Raising a lower bound with T1 and T2 operators, a few at a time: 5 electrons in 4 orbitals of H₃C···Cl···SiH₃ with Cl 2.19 Å from C and 2.54 Å from Si

The reacting complex H₃C···Cl···SiH₃, with Cl 2.19 Å from C and 2.54 Å from Si, in a straight line. We keep 5 electrons in 4 localized ROHF/cc-pVDZ orbitals of the doublet, and freeze the other 38. Filled in the mean field: 1 = σ(Cl–Si), 2 = p(Cl). Half filled: 3 = sp(C) + sp(Si). Empty: 4 = σ*(Cl–Si).

Let a_p and b_p remove an up and a down electron from orbital p, and E_pq = a_p†a_q + b_p†b_q. Then H = Σ h_pq E_pq + ½ Σ (pq|rs) (E_pq E_rs − δ_qr E_ps) is defined by these rounded integrals, with h_pq = h_qp and (pq|rs) = (qp|rs) = (rs|pq). Any others are set to zero. That can drop small repulsion integrals, apart from their mean field, which we add to h. With that and the rounding, this H is only a model of the active space. Energies are in millihartree.
h11 = −2025, h22 = −2013, h33 = −1351, h44 = −1255, h13 = 35, h14 = −309, h34 = −2
(11|11) = 445, (11|22) = 409, (11|33) = 281, (11|44) = 341, (22|22) = 517, (22|33) = 266, (22|44) = 303, (33|33) = 440, (33|44) = 251, (44|44) = 326
(12|12) = 24, (13|13) = 51, (14|14) = 75, (23|23) = 7, (24|24) = 10, (34|34) = 70
(11|13) = 27, (11|14) = 74, (11|34) = −11, (22|13) = 7, (22|14) = 105, (22|34) = 7, (33|13) = −76, (33|14) = 10, (33|34) = 98, (44|13) = 29, (44|14) = 14, (44|34) = −28
(12|24) = 13, (13|14) = −10, (13|34) = −54, (14|34) = 19

E₀ is the lowest energy of this finite-basis H for 5 electrons with total spin 1/2. ⟨H⟩ is linear in the moments γ_pq = ⟨E_pq⟩ and Γ(pq|rs) = ⟨E_pq E_rs⟩ − δ_qr γ_ps, the spin-free one- and two-electron reduced density matrices (RDMs). As H is real, we can take the state to be real, with γ_pq = γ_qp and Γ(pq|rs) = Γ(rs|pq) = Γ(qp|sr). Minimizing ⟨H⟩ over all values of the moments that meet a chosen set of necessary conditions is a semidefinite program, and gives a lower bound (the variational 2-RDM method, or bootstrap).

Our operators are the excitations E_pq, the triplet excitations M_pq = √6 b_p†a_q, the singlet pairs S_pq = b_q a_p + b_p a_q, the triplet pairs T_pq = √6 a_q a_p, the hole pairs S† and T†, and c_p = √2 a_p and c†. The square roots only clear fractions. Averaging a state over all directions of its spin leaves γ and Γ unchanged, so we always do so, for trial states too. Then γ and Γ determine the averages of our operators' products, through ⟨a_p†a_q⟩ = γ_pq/2, ⟨a_p†b_r†b_s a_q⟩ = [2Γ(pq|rs) + Γ(ps|rq)]/6 and ⟨a_p†a_r†a_s a_q⟩ = [Γ(pq|rs) − Γ(ps|rq)]/6, and the same with a and b exchanged.

The N-representability conditions that we impose are:
- Sum rules, two for the number of electrons and one for the total spin: Σ γ_pp = 5, Σ_r Γ(pq|rr) = 4γ_pq and Σ Γ(pq|qp) = −4.
- The square O†O has ⟨O†O⟩ ≥ 0 for every real combination O of the operators in a chosen basis, so that their moment matrix ⟨A†B⟩ is positive semidefinite. It has a block for each type of operator, and the constant 1 counts as type E. Complete blocks give the P (S, T), Q (S†, T†) and G (E, M) conditions.

For a cubic operator O, the three-body terms cancel in the anticommutator {O†, O} = O†O + OO†, which we take as its square. So ⟨{O†, O}⟩ ≥ 0 is one more condition on the same moments (Erdahl). Cubic operators in the basis get blocks of their own, with entries ⟨{A†, B}⟩. The blocks Ec and Ma hold the products E_pq c_r (spin 1/2) and M_pq a_r (spin 3/2), and if complete they give the T2 condition. Sc and Ta hold S_pq c_r (spin 1/2) and T_pq a_r (spin 3/2), and give T1. Not all are independent, as S_pq c_r + S_qr c_p + S_rp c_q = 0.

This H is small enough to diagonalize, so we do that first. To make a trial state, we take the main kets of the exact lowest state, and optimize and round their amplitudes. This trial state, which we don't normalize, gives an upper bound. In its kets, pq creates the singlet pair a_p†b_q† + a_q†b_p†, pp creates a_p†b_p†, and a lone p creates a_p†.
ψ = 500|11 22 3⟩ + 76|13 22 4⟩ − 48|11 22 4⟩ − 47|22 44 3⟩ + 30|14 22 3⟩ + 29|22 33 1⟩ + 13|22 44 1⟩ − 5|11 44 3⟩ − 5|22 33 4⟩
Its energy is U ≈ −5860.925, and its correlation energy, counted from its first ket, is 20. The orbitals hold 1.95, 2.00, 0.99 and 0.06 electrons. By the gap we mean U minus the lower bound, and by a gain or loss a rise or fall of the lower bound. We also use E₀ to judge our progress and decide when to stop.

We start with every linear and quadratic operator in the basis. The bound is then −5861.682.

At each step we look for single operators or small groups that would rule out the current minimizer, and shortlist them, mainly by cheap estimates that use ψ. We try each candidate by solving again, and keep the one that raises the bound most per operator. Those that we show or work through are picked afterwards: the winner, and a sample that favours large gains and violations. Choices are made before rounding, and ties or very near ties are broken arbitrarily. Gains, losses and computed bounds follow from the rounded gaps, so a very small gain or loss shows as zero. Moments, matrix entries, weights and other diagnostics are each rounded from unrounded values, so they can disagree in the last digits, or show as zero when small. Numbers are computed in floating point unless they are called proved. Proved bounds are rounded outwards, and the windows between them come from the printed numbers, as do percentages. By the minimizer we mean the optimal moments, taken near their analytic centre if they aren't unique.

The dual solution is a certificate: it writes ⟨H⟩ as the bound plus nonnegative terms, such as weighted squares. A term's slack is its value in ψ, so the slacks add up to the gap and show where the bound, or ψ, falls short. In a tight certificate, an operator's square can therefore have a large weight only if the operator nearly annihilates ψ. A certificate's split into squares isn't unique, so squares that we quote in different places can come from different splits. If a square averages to −v at the minimizer, forcing it up to zero should raise the bound by about kv²/2, where k is its stiffness. A new operator often gains more than that, since it allows other squares too. One extra solve gives the stiffness of every square: 1/k = gᵀ(∇²Φ)⁻¹g, where g is the gradient of that average with respect to the independent moments, and Φ = −μ Σ log det is the interior-point solver's barrier, summed over the blocks and scalar inequalities, at the central path's point with μ = gap/200.

Step 1. The gap is 0.757. We try 10 candidates, and show 7.
Terms with most slack, taking at most one from each block: the square of M14 + 0.16 M13 + 0.13 M33 − 0.09 M41 + … with weight 105 has 0.35; the square of E13 − 0.86 E34 − 0.75 E33 + 0.29 E11 + … with weight 68 has 0.23; the square of S34 + 0.35 S33 − 0.28 S44 + 0.21 S14 + … with weight 47 has 0.10.
add | lowest eigenvector of the enlarged matrix | eigenvalue −v | eigenvector's square in ψ | k | kv²/2 | gain
E14c1, E31c1, E31c3, E31c4, E34c4 | E31c4 − 0.2 E34c4 + 0.2 E31c1 + 0.09 E31c3 + … | −0.0038 | 0.0029 | 13000 | 0.094 | 0.076
M11a3, M13a4, M33a4, M41a3, M43a4 | M43a4 − 0.2 M11a3 + 0.09 M33a4 + 0.09 M13a4 + … | −0.0047 | 0.00066 | 5200 | 0.057 | 0.053
M13a4, M33a4, M41a3, M43a4 | M43a4 + 0.1 M33a4 + 0.08 M13a4 − 0.08 M41a3 | −0.0041 | 0.00089 | 4500 | 0.038 | 0.035
S11c3, S13c4, S33c1, S34c1, S44c3 | 0.7 S13c4 − 0.6 S34c1 − 0.3 S33c1 + 0.1 S44c3 + … | −0.012 | 0.0006 | 4600 | 0.33 | 0.505
S11c3, S13c4, S34c1, S44c3 | 0.7 S13c4 − 0.6 S34c1 − 0.1 S11c3 + 0.1 S44c3 | −0.011 | 0.0005 | 4900 | 0.30 | 0.325
S11c3, S13c4, S44c3 | S13c4 − 0.1 S11c3 + 0.1 S44c3 | −0.0061 | 0.00030 | 13000 | 0.24 | 0.140
S33c4, S44c3 | S33c4 + 0.1 S44c3 | −0.00060 | 0.0014 | 8100 | 0.001 | 0.002
We keep S11c3, S13c4, S33c1, S34c1 and S44c3. To see why S34c1 and S11c3 go together, note that S34c1|13 22 4⟩ = −0.5 S11c3|11 22 3⟩ and S34c1|14 22 3⟩ = −0.5 S11c3|11 22 3⟩. In ψ, |13 22 4⟩, |14 22 3⟩ and |11 22 3⟩ have amplitudes 76, 30 and 500, so they cancel in S34c1 + 0.11 S11c3. Its square averages to 0.035 in ψ, against 0.085 for S34c1 alone. The new certificate has S11c3 in the square of S34c1 − 0.54 S13c4 + 0.48 S33c1 + 0.13 S11c3 + …, with weight 47, and its cross terms with S11c3 supply −36 of the coefficient −108 of Γ(13|34) in ⟨H⟩.

Step 2. The gap is 0.252. We try 9 candidates, and show 7.
Terms with most slack: the square of M14 + 0.2 M13 − 0.14 M34 + 0.13 M33 + … with weight 34 has 0.08; the square of E33 − 0.58 E13 − 0.24 E14 − 0.59 + … with weight 111 has 0.05; the square of S11† + 0.64 S22† − 0.54 S14† + 0.3 S13† + … with weight 38 has 0.042.
(a) The minimizer has Γ(11|13) = −0.085 (−0.077 in ψ; coefficient 54 in ⟨H⟩, counting every term with this moment) and γ44 = 0.0625 (0.0602 in ψ). For A = S34c1, B = S11c4, C = S44c3 and D = S11c3,
⟨{A†, A}⟩ = 4 − 2γ11 − 2γ33 − 2γ44 + Γ(11|33) + Γ(11|44) + 2Γ(33|44) + 2Γ(34|43) = 0.0877
⟨{A†, B}⟩ = 2γ13 − 2Γ(11|13) − 2Γ(13|44) − 2Γ(14|43) = 0.0425, ⟨{B†, B}⟩ = 8 − 8γ11 − 4γ44 + 4Γ(11|11) + 4Γ(11|44) = 0.0428
⟨{A†, C}⟩ = 2γ14 + 2Γ(13|34) − 2Γ(14|44) = 0.4454, ⟨{B†, C}⟩ = −4Γ(13|14) = 0.024, ⟨{C†, C}⟩ = 8 − 4γ33 − 8γ44 + 4Γ(33|44) + 4Γ(44|44) = 3.81
⟨{A†, D}⟩ = 2γ14 − 2Γ(11|14) − 2Γ(13|34) − 2Γ(14|33) = −0.446, ⟨{B†, D}⟩ = −4γ34 + 4Γ(11|34) = −0.377, ⟨{C†, D}⟩ = 4Γ(14|14) = −0.72, ⟨{D†, D}⟩ = 8 − 8γ11 − 4γ33 + 4Γ(11|11) + 4Γ(11|33) = 3.81
So O = A − 0.5B − 0.1C + 0.05D has ⟨{O†, O}⟩ = −0.0017, against 0.00054 in ψ.
Adding S11c4 would give the enlarged matrix the lowest eigenvalue −0.0021, whose eigenvector's square has stiffness 12000, which suggests a gain of 0.026. It gains 0.047.
(b) The minimizer has γ13 = −0.088 (−0.082 in ψ; coefficient 70 in ⟨H⟩) and γ44 = 0.0625 (0.0602 in ψ). For A = S33c4, B = S34c1 and C = S11c3,
⟨{A†, A}⟩ = 8 − 8γ33 − 4γ44 + 4Γ(33|33) + 4Γ(33|44) = 0.0395
⟨{A†, B}⟩ = 2γ13 − 2Γ(13|33) + 2Γ(14|43) = −0.0421, ⟨{B†, B}⟩ = 4 − 2γ11 − 2γ33 − 2γ44 + Γ(11|33) + Γ(11|44) + 2Γ(33|44) + 2Γ(34|43) = 0.0877
⟨{A†, C}⟩ = −4Γ(13|14) = 0.024, ⟨{B†, C}⟩ = 2γ14 − 2Γ(11|14) − 2Γ(13|34) − 2Γ(14|33) = −0.446, ⟨{C†, C}⟩ = 8 − 8γ11 − 4γ33 + 4Γ(11|11) + 4Γ(11|33) = 3.81
So O = A + B + 0.1C has ⟨{O†, O}⟩ = −0.0033, against 0.0012 in ψ.
Adding S33c4 would give eigenvalue −0.0025 and stiffness 11000, so we expect 0.034. It gains 0.040.
Gains from other candidates: S11c4, S33c4 and S44c1 → 0.100; S11c4 and S44c1 → 0.082; S22c1 → 0.008; S22c3 → 0.008; S44c1 → 0.025.
We keep S11c4, which takes three electrons from σ(Cl–Si) and σ*(Cl–Si). Since S11c4 takes an electron from the nearly empty σ*(Cl–Si), and its adjoint puts an electron into the nearly full σ(Cl–Si), both nearly annihilate ψ, and its square averages to only 0.036 there. The new certificate has S11c4 in the square of S34c1 − 0.71 S13c4 + 0.57 S33c1 − 0.25 S11c4 + 0.12 S11c3 + …, with weight 41, and its cross terms with S11c4 supply −10 of the coefficient −22 of Γ(11|34) in ⟨H⟩.

Step 3. The gap is 0.205. We try 8 candidates, and show 4.
The minimizer has Γ(11|34) = −0.205 (−0.198 in ψ; coefficient −22 in ⟨H⟩) and γ14 = −0.0236 (−0.0256 in ψ; coefficient −618 in ⟨H⟩). For A = S33c1, B = S33c4 and C = S34c1,
⟨{A†, A}⟩ = 8 − 4γ11 − 8γ33 + 4Γ(11|33) + 4Γ(33|33) = 0.0180
⟨{A†, B}⟩ = −4γ14 + 4Γ(14|33) = −0.01136, ⟨{B†, B}⟩ = 8 − 8γ33 − 4γ44 + 4Γ(33|33) + 4Γ(33|44) = 0.0375
⟨{A†, C}⟩ = −4γ34 + 2Γ(11|34) + 4Γ(33|34) = −0.01496, ⟨{B†, C}⟩ = 2γ13 − 2Γ(13|33) + 2Γ(14|43) = −0.0394, ⟨{C†, C}⟩ = 4 − 2γ11 − 2γ33 − 2γ44 + Γ(11|33) + Γ(11|44) + 2Γ(33|44) + 2Γ(34|43) = 0.0881
So O = A + 0.9B + 0.6C has ⟨{O†, O}⟩ = −0.00086, against 0.00091 in ψ.
Adding S33c4 would give eigenvalue −0.00088 and stiffness 23000, so we expect 0.009. It gains 0.010.
Other candidates:
add | eigenvector | −v | in ψ | k | kv²/2 | gain
S22c1 | 0.8 S34c1 − 0.5 S13c4 + 0.3 S33c1 + 0.005 S22c1 + … | −0.00016 | 0.00040 | 340000 | 0.004 | 0.007
S22c3 | 0.7 S34c1 − 0.5 S13c4 + 0.4 S33c1 − 0.005 S22c3 + … | −0.00011 | 0.00025 | 2700000 | 0.016 | 0.008
S44c1 | 0.6 S44c1 − 0.6 S34c1 + 0.3 S13c4 + 0.2 S11c4 + … | −0.0022 | 0.00054 | 9400 | 0.023 | 0.035
We keep S44c1, which takes three electrons from σ(Cl–Si) and σ*(Cl–Si). Since S44c1 takes an electron from the nearly empty σ*(Cl–Si), and its adjoint puts an electron into the nearly full σ(Cl–Si), both nearly annihilate ψ, and its square averages to only 0.016 there. The new certificate has S44c1 in the square of S34c1 − 0.76 S13c4 − 0.37 S44c1 − 0.17 S44c3 + …, with weight 40, and its cross terms with S44c1 supply 21 of the coefficient 58 of Γ(13|44) in ⟨H⟩.

Step 4. The gap is 0.170. We try 8 candidates, and show 6.
(a) For A = E23c2 and B = E22c3,
⟨{A†, A}⟩ = 2γ22 − Γ(22|22) + Γ(22|33) + 2Γ(23|32) = 1.99845
⟨{A†, B}⟩ = −γ22 − Γ(22|22) = −3.99709, ⟨{B†, B}⟩ = 2γ22 + 2Γ(22|22) = 7.99419
So O = A + 0.5B has ⟨{O†, O}⟩ = −0.000093, against 0 in ψ.
Adding E22c3 and E23c2 would give eigenvalue −0.000076 and stiffness 190000, so we expect 0.001. They gain 0.001.
(b) The minimizer has γ44 = 0.0612 (0.0602 in ψ). For A = T13a4,
⟨{A†, A}⟩ = 6 − 3γ11 − 3γ33 − 3γ44 + Γ(11|33) + Γ(11|44) − Γ(13|31) − Γ(14|41) + Γ(33|44) − Γ(34|43) = −0.00013
So O = A has ⟨{O†, O}⟩ = −0.00013, against 0.00028 in ψ.
Adding T13a4 would give eigenvalue −0.00013 and stiffness 120000, so we expect 0.001. It gains 0.001.
(c) The minimizer has γ13 = −0.0843 (−0.0816 in ψ; coefficient 70 in ⟨H⟩) and γ44 = 0.0612 (0.0602 in ψ). For A = S33c4, B = S34c1, C = S13c4 and D = S11c3,
⟨{A†, A}⟩ = 8 − 8γ33 − 4γ44 + 4Γ(33|33) + 4Γ(33|44) = 0.0361
⟨{A†, B}⟩ = 2γ13 − 2Γ(13|33) + 2Γ(14|43) = −0.0380, ⟨{B†, B}⟩ = 4 − 2γ11 − 2γ33 − 2γ44 + Γ(11|33) + Γ(11|44) + 2Γ(33|44) + 2Γ(34|43) = 0.0872
⟨{A†, C}⟩ = −4γ13 + 4Γ(13|33) + 2Γ(13|44) = 0.0432, ⟨{B†, C}⟩ = −2 + γ11 + γ33 + γ44 − Γ(11|33) − Γ(13|31) + Γ(14|41) − Γ(33|44) − Γ(34|43) = −0.0989, ⟨{C†, C}⟩ = 4 − 2γ11 − 2γ33 − 2γ44 + 2Γ(11|33) + Γ(11|44) + 2Γ(13|31) + Γ(33|44) = 0.1136
⟨{A†, D}⟩ = −4Γ(13|14) = 0.0119, ⟨{B†, D}⟩ = 2γ14 − 2Γ(11|14) − 2Γ(13|34) − 2Γ(14|33) = −0.4435, ⟨{C†, D}⟩ = 2γ14 − 2Γ(11|14) + 2Γ(13|34) = 0.506, ⟨{D†, D}⟩ = 8 − 8γ11 − 4γ33 + 4Γ(11|11) + 4Γ(11|33) = 3.816
So O = A + 0.5B − 0.4C + 0.11D has ⟨{O†, O}⟩ = −0.0014, against 0.00021 in ψ.
Adding S33c4 would give eigenvalue −0.0013 and stiffness 20000, so we expect 0.017. It gains 0.018.
Gains from other candidates: S22c1 → 0.010; S22c3 → 0.006; S22c4 → 0.004.
We keep S33c4, which takes three electrons from sp(C) + sp(Si) and σ*(Cl–Si). The new certificate has S33c4 in the square of S33c1 + 0.75 S33c4 + 0.42 S34c1 − 0.26 S13c4 + …, with weight 19, and its cross terms with S33c4 supply 53 of the coefficient 70 of γ13 in ⟨H⟩.

Step 5. The gap is 0.152. We try 7 candidates, and show 6.
Terms with most slack: the square of M14 + 0.15 M13 + 0.13 M33 + 0.09 M11 + … with weight 38 has 0.073; the square of S34c1 − 0.81 S13c4 − 0.36 S44c1 + 0.28 S33c1 + … with weight 39 has 0.025.
The minimizer has γ14 = −0.0238 (−0.0256 in ψ; coefficient −618 in ⟨H⟩) and Γ(11|34) = −0.2010 (−0.1984 in ψ; coefficient −22 in ⟨H⟩). For A = S33c1, B = S33c4, C = S34c1 and D = S22c3,
⟨{A†, A}⟩ = 8 − 4γ11 − 8γ33 + 4Γ(11|33) + 4Γ(33|33) = 0.016892
⟨{A†, B}⟩ = −4γ14 + 4Γ(14|33) = −0.011823, ⟨{B†, B}⟩ = 8 − 8γ33 − 4γ44 + 4Γ(33|33) + 4Γ(33|44) = 0.035735
⟨{A†, C}⟩ = −4γ34 + 2Γ(11|34) + 4Γ(33|34) = −0.013306, ⟨{B†, C}⟩ = 2γ13 − 2Γ(13|33) + 2Γ(14|43) = −0.036468, ⟨{C†, C}⟩ = 4 − 2γ11 − 2γ33 − 2γ44 + Γ(11|33) + Γ(11|44) + 2Γ(33|44) + 2Γ(34|43) = 0.08696
⟨{A†, D}⟩ = −4Γ(12|32) = 0.0030, ⟨{B†, D}⟩ = −4Γ(23|24) = 0.0234, ⟨{C†, D}⟩ = −2Γ(12|42) = 0.001, ⟨{D†, D}⟩ = 8 − 8γ22 − 4γ33 + 4Γ(22|22) + 4Γ(22|33) = 3.97
So O = A + 0.86B + 0.5C − 0.006D has ⟨{O†, O}⟩ = −0.000083, against 0.00026 in ψ.
Adding S22c3 would give eigenvalue −0.00012 and stiffness 730000, so we expect 0.005. It gains 0.008.
Other candidates:
add | eigenvector | −v | in ψ | k | kv²/2 | gain
E22c3, E23c2 | 0.9 E23c2 + 0.4 E22c3 | −0.00010 | <0.000001 | 210000 | 0.001 | 0.001
M11a3, M11a4, M13a4, M31a3, M41a3 | M11a3 − 0.2 M11a4 − 0.09 M31a3 + 0.06 M41a3 + … | −0.0026 | 0.00017 | 70000 | 0.24 | 0.069
M11a3, M13a4, M31a3, M41a3 | M11a3 − 0.06 M13a4 − 0.06 M31a3 + 0.06 M41a3 | −0.00050 | 0.0020 | 32000 | 0.004 | 0.004
S22c1 | 0.9 S44c1 + 0.4 S33c4 + 0.2 S33c1 + 0.013 S22c1 + … | −0.00036 | 0.00032 | 91000 | 0.006 | 0.014
T13a4 | T13a4 | −0.000088 | 0.00028 | 110000 | <0.001 | 0.001
We keep M11a3, M11a4, M13a4, M31a3 and M41a3. The new certificate has M13a4 in the square of M11a3 − 0.21 M11a4 − 0.09 M31a3 − 0.04 M13a4 + …, with weight 51, and its cross terms with M13a4 supply 4.3 of the coefficient 20 of Γ(14|33) in ⟨H⟩.

Step 6. The gap is 0.083. We try 14 candidates, and show 8.
Slack in each block or other part of the certificate, leaving out any that rounds to zero: E 0.011, M 0.004, S 0.019, S† 0.012, Ma 0.009, Sc 0.028.
Terms with most slack: the square of S13c4 − 0.54 S34c1 + 0.31 S44c1 − 0.29 S33c1 + … with weight 56 has 0.026; the square of S44 + 0.46 S33 + 0.34 S34 − 0.12 S14 + … with weight 54 has 0.019; the square of M11a3 − 0.21 M11a4 − 0.09 M31a3 + 0.06 M41a3 + … with weight 51 has 0.009.
(a) For A = E23c2 and B = E22c3,
⟨{A†, A}⟩ = 2γ22 − Γ(22|22) + Γ(22|33) + 2Γ(23|32) = 1.99920
⟨{A†, B}⟩ = −γ22 − Γ(22|22) = −3.99907, ⟨{B†, B}⟩ = 2γ22 + 2Γ(22|22) = 7.9981
So O = A + 0.5B has ⟨{O†, O}⟩ = −0.00035, against 0 in ψ.
Adding E22c3 and E23c2 would give eigenvalue −0.00027 and stiffness 410000, so we expect 0.015. They gain 0.009, though neither helps alone.
(b) The minimizer has Γ(11|14) = −0.0256 (−0.0279 in ψ; coefficient 148 in ⟨H⟩). For A = S44c1, B = S33c4, C = S11c4 and D = S22c1,
⟨{A†, A}⟩ = 8 − 4γ11 − 8γ44 + 4Γ(11|44) + 4Γ(44|44) = 0.01816
⟨{A†, B}⟩ = −4Γ(13|43) = −0.02283, ⟨{B†, B}⟩ = 8 − 8γ33 − 4γ44 + 4Γ(33|33) + 4Γ(33|44) = 0.03533
⟨{A†, C}⟩ = 4γ14 − 4Γ(11|14) − 4Γ(14|44) = −0.01231, ⟨{B†, C}⟩ = 4Γ(13|13) = 0.0054, ⟨{C†, C}⟩ = 8 − 8γ11 − 4γ44 + 4Γ(11|11) + 4Γ(11|44) = 0.0364
⟨{A†, D}⟩ = 4Γ(24|24) = −0.114, ⟨{B†, D}⟩ = 0, ⟨{C†, D}⟩ = −4Γ(12|42) = 0.003, ⟨{D†, D}⟩ = 8 − 4γ11 − 8γ22 + 4Γ(11|22) + 4Γ(22|22) = 7.78
So O = A + 0.6B + 0.25C + 0.015D has ⟨{O†, O}⟩ = −0.00042, against 0.00037 in ψ.
Adding S22c1 would give eigenvalue −0.00035 and stiffness 88000, so we expect 0.005. It gains 0.012.
Gains from other candidates: M31a4, M33a4 and M43a4 → 0.025; M33a4 → 0.009; M33a4, M41a4 and M43a4 → 0.029; M33a4 and M43a4 → 0.018; M41a4 → 0.008; M43a4 → 0.011.
We keep S22c1, which takes three electrons from σ(Cl–Si) and p(Cl). The new certificate has S22c1 in the square of S44c1 + 0.78 S33c4 + 0.31 S33c1 + 0.014 S22c1 + …, with weight 34, and its cross terms with S22c1 supply 3.9 of the coefficient 10 of Γ(24|24) in ⟨H⟩.

Step 7. The gap is 0.071. We try 17 candidates, and show 7.
add | eigenvector | −v | in ψ | k | kv²/2 | gain
E22c3, E23c2 | 0.9 E23c2 + 0.4 E22c3 | −0.00030 | <0.000001 | 450000 | 0.020 | 0.010
M31a4, M33a4, M43a4 | 0.9 M43a4 − 0.4 M11a3 + 0.3 M31a4 + 0.1 M11a4 + … | −0.00050 | 0.000091 | 95000 | 0.012 | 0.022
M33a4, M41a4, M43a4 | 0.9 M43a4 − 0.4 M11a3 + 0.09 M33a4 + 0.09 M13a4 + … | −0.00060 | 0.000011 | 93000 | 0.017 | 0.027
M33a4, M43a4 | 0.7 M11a3 − 0.7 M43a4 − 0.1 M11a4 + 0.1 M41a3 + … | −0.00030 | 0.00027 | 170000 | 0.008 | 0.015
M41a4 | M11a3 − 0.2 M11a4 − 0.09 M31a3 − 0.03 M41a4 + … | −0.00012 | 0.000050 | 5200000 | 0.037 | 0.007
M43a4 | M11a3 − 0.2 M11a4 − 0.09 M31a3 − 0.08 M43a4 + … | −0.00017 | 0.000031 | 4300000 | 0.062 | 0.010
S22c3 | 0.6 S33c4 + 0.5 S34c1 − 0.5 S13c4 − 0.006 S22c3 + … | −0.00013 | 0.00026 | 820000 | 0.007 | 0.009
We keep M43a4, which takes two electrons from sp(C) + sp(Si) and σ*(Cl–Si) and puts one into σ*(Cl–Si). The new certificate has M43a4 in the square of M11a3 − 0.2 M11a4 − 0.09 M31a3 − 0.08 M43a4 + …, with weight 55, and its cross terms with M43a4 supply −3.7 of the coefficient −20 of Γ(13|41) in ⟨H⟩.

Step 8. The gap is 0.061. We try 14 candidates, and show 6.
Slack by part: E 0.014, S 0.004, S† 0.010, Ma 0.002, Sc 0.031.
add | eigenvector | −v | in ψ | k | kv²/2 | gain
E21c2, E22c1 | 0.9 E21c2 + 0.4 E22c1 | −0.000048 | 0 | 760000 | 0.001 | 0.000
E22c3, E23c2 | 0.9 E23c2 + 0.4 E22c3 | −0.00025 | <0.000001 | 450000 | 0.014 | 0.006
M31a4, M33a4 | 0.9 M43a4 + 0.3 M31a4 − 0.2 M11a3 − 0.09 M41a3 + … | −0.00050 | 0.000094 | 83000 | 0.010 | 0.012
M33a4 | 0.9 M43a4 − 0.5 M11a3 − 0.1 M41a3 + 0.08 M33a4 + … | −0.00021 | 0.00042 | 85000 | 0.002 | 0.005
M33a4, M41a4 | 0.9 M43a4 − 0.3 M11a3 + 0.1 M33a4 + 0.09 M13a4 + … | −0.00059 | 0.000013 | 81000 | 0.014 | 0.017
S22c3 | 0.6 S33c4 + 0.5 S34c1 − 0.5 S13c4 − 0.006 S22c3 + … | −0.00012 | 0.00024 | 940000 | 0.007 | 0.007
We keep M33a4 and M41a4.

With 17 operators added, the bound is −5860.969 and the gap is 0.044. We stop here, because little is left to gain in this way.

To judge what completing one block would gain, we can add up kv²/2 over the negative eigenvectors that it would have at the last minimizer:
block | lowest eigenvalue | Σ kv²/2 | gain
Ec | −0.00029 | 0.016 | 0.029
Ma | −0.00022 | 0.003 | 0.003
Sc | −0.00013 | 0.007 | 0.007
Ta | 0.0006 | 0 | 0.000
Completing every cubic block would leave a gap of 0.014.

To see which of the first 7 choices still matter, we take each out of the final basis in turn:
operators | gain when added | loss if removed now
S11c3, S13c4, S33c1, S34c1, S44c3 | 0.505 | 0.498
S11c4 | 0.047 | 0.017
S44c1 | 0.035 | 0.034
S33c4 | 0.018 | 0.024
M11a3, M11a4, M13a4, M31a3, M41a3 | 0.069 | 0.094
S22c1 | 0.012 | 0.010
M43a4 | 0.010 | 0.018

The sum-of-squares certificate for the conditions that we chose, rounded to rational numbers and verified in exact arithmetic, proves E₀ ≥ −5860.970. These are some of its main squares:
weight | operator | slack
226 | E14 − 0.37 E33 + 0.22 E13 + 0.34 + … | 0.007
107 | S11† + 0.28 S14† − 0.15 S13† + 0.1 S33† + … | 0.0003
42 | S44c1 + 0.58 S33c4 + 0.25 S13c4 + 0.21 S33c1 + … | 0.006
40 | M11a3 − 0.77 M43a4 − 0.2 M11a4 + 0.12 M41a3 + … | 0.0004
27 | S13c4 − 0.99 S34c1 − 0.61 S33c1 − 0.54 S33c4 + … | 0.020
1.3 | S33c1 + 0.73 S33c4 + 0.1 S34c1 + 0.05 S11c4 + … | <0.0001
Note that M11a3|14 22 3⟩ = −M41a3|11 22 3⟩. These kets have amplitudes 30 and 500 in ψ, so they cancel in M11a3 + 0.06 M41a3. Its square averages to 0.020 in ψ, against 0.032 for M11a3 alone.

With the trial state, we have proved −5860.970 ≤ E₀ ≤ −5860.924, a window of 0.046, or 0.23% of ψ's correlation energy. Our earlier diagonalization gave E₀ ≈ −5860.931, so the lower bound is off by 0.039 and the upper by 0.007.